Freezing one spin at a time: a lower bound for a seven-site cluster with 17 bonds in the attractive Hubbard model

The seven sites have one orbital each, and the 17 bonds are 1–2–…–7, 1–5, 1–6, 1–7, 2–6, 2–7, 3–5, 3–6, 3–7, 4–6, 4–7 and 5–7. The Hamiltonian is H = −t Σ hᵢⱼ + U Σ nᵢ↑nᵢ↓, where hᵢⱼ = Σσ (c†ᵢσ cⱼσ + h.c.) hops along a bond. Here t = −1 and U = −4, so energies are in units of |t|.

We bound E₀, the lowest energy of this finite lattice model with six electrons, from below using only 7×7 matrices.

Bounds are rounded outwards (lower ones down, upper ones up), unless marked “about”. Gaps and percentages come from the printed numbers.

The one-electron levels are −2, −1.683, −1 (twice), 0, 0.718 and 4.965, so six free electrons leave an open shell, with two in the two orbitals at −1. Minimizing the one-body part and the interaction separately gives about −21.37. From above, the best determinant found gives −16.614 and a Lanczos vector of spin 0 over 1225 determinants gives E₀ ≤ −17.425, a correlation energy of 0.811.

Every multiplet has a state with three electrons of each spin. Write H = H↑ + H↓, where H↑ has the up spins' one-body terms and half of the interaction. The down electrons don't move in H↑ (a Falicov–Kimball model), so its minimum is found by freezing them on three sites, lowering those by 2, and filling the lowest three levels. H↓ has the same minimum. There are 35 patterns, in 15 symmetry classes, and all were bounded in interval arithmetic in <0.01 s. These are the lowest eight and the highest two. A bond is cut if just one of its ends holds a frozen electron.

frozen on | equivalent patterns | bonds cut | moving electrons there | energy ≥
{3, 6, 7} | 2 | 11 | 2.44 | −8.9781
{1, 6, 7} | 2 | 10 | 2.36 | −8.9243
{3, 4, 6} | 4 | 9 | 2.34 | −8.7365
{3, 5, 6} | 2 | 10 | 2.42 | −8.7231
{3, 4, 5} | 1 | 8 | 2.30 | −8.6712
{1, 4, 6} | 4 | 10 | 2.35 | −8.6309
{1, 3, 6} | 4 | 11 | 2.45 | −8.6136
{2, 3, 4} | 2 | 9 | 2.34 | −8.5370
{1, 2, 4} | 1 | 10 | 2.34 | −8.3087
{1, 3, 4} | 2 | 11 | 2.37 | −8.2062

With {3, 6, 7} frozen, the filled levels are −3.260, −3 and −2.718, and the next is −1.436. No pattern cuts more than its 11 bonds. Before rounding, the filled levels add up to the table's first energy, so E₀ ≥ 2×(−8.9781) = −17.9562. That closes 87% of the distance from −21.37 to the upper bound and leaves 65% of the correlation energy.

Nothing yet makes the frozen and the moving electrons share one density, as the two spins do at Sᶻ = 0 in any multiplet. Adding Σ wᵢ(nᵢ↑ − nᵢ↓) to H↑ and subtracting it from H↓ leaves H unchanged, and keeps the halves mirror images. A moving electron now pays wᵢ and a frozen one −wᵢ. The table gives mean densities per spin and site for the pattern above, each rounded on its own, and tuned values of w, with w₁ = 0.

equivalent sites | frozen | moving | trial state | w
1, 2 | 0 | 0.16 | 0.31 | 0
3, 5 | 1/2 | 0.43 | 0.34 | −0.19
4 | 0 | 0.12 | 0.22 | −0.32
6, 7 | 1 | 0.85 | 0.74 | −0.64

lowest patterns now | bonds cut | filled levels' sum ≥ | Σw over the pattern | energy ≥
{3, 4, 5} | 8 | −9.5168 | −0.7 | −8.8168
{1, 2, 6} | 8 | −9.4566 | −0.64 | −8.8166
{3, 6, 7} | 11 | −10.2856 | −1.47 | −8.8156
{1, 6, 7} | 10 | −10.0946 | −1.28 | −8.8146
{1, 2, 3} | 9 | −8.9098 | −0.19 | −8.7198
{2, 3, 4} | 9 | −9.2235 | −0.51 | −8.7135

So E₀ ≥ 2×(−8.8168) = −17.6336, and the gap shrinks by 61%, to 26% of the correlation energy. For other U and electron numbers N the same steps give:

U | N | a lowest pattern at w = 0 | bonds cut | E₀ ≥ | with tuned w | E₀ ≤ (determinant)
0.5 | 6 | {3, 4, 5} | 8 | −9.002 | −8.952 | −8.827
2 | 6 | {3, 4, 5} | 8 | −8.203 | −7.949 | −7.309
4 | 6 | {3, 4, 5} | 8 | −7.575 | −7.139 | −5.975
8 | 6 | {3, 4, 5} | 8 | −6.981 | −6.444 | −5.072
16 | 6 | {3, 4, 5} | 8 | −6.553 | −6.031 | −4.965
−4 | 2 | {3} | 5 | −6.075 | −6.019 | −5.496
−4 | 4 | {3, 6} | 9 | −11.998 | −11.912 | −11.045
−4 | 8 | {3, 5, 6, 7} | 10 | −23.435 | −22.866 | −22.083
−4 | 10 | {1, 3, 5, 6, 7} | 8 | −27.665 | −27.353 | −26.407
−4 | 12 | {1, 2, 3, 4, 5, 6} | 6 | −30.952 | −30.778 | −30.547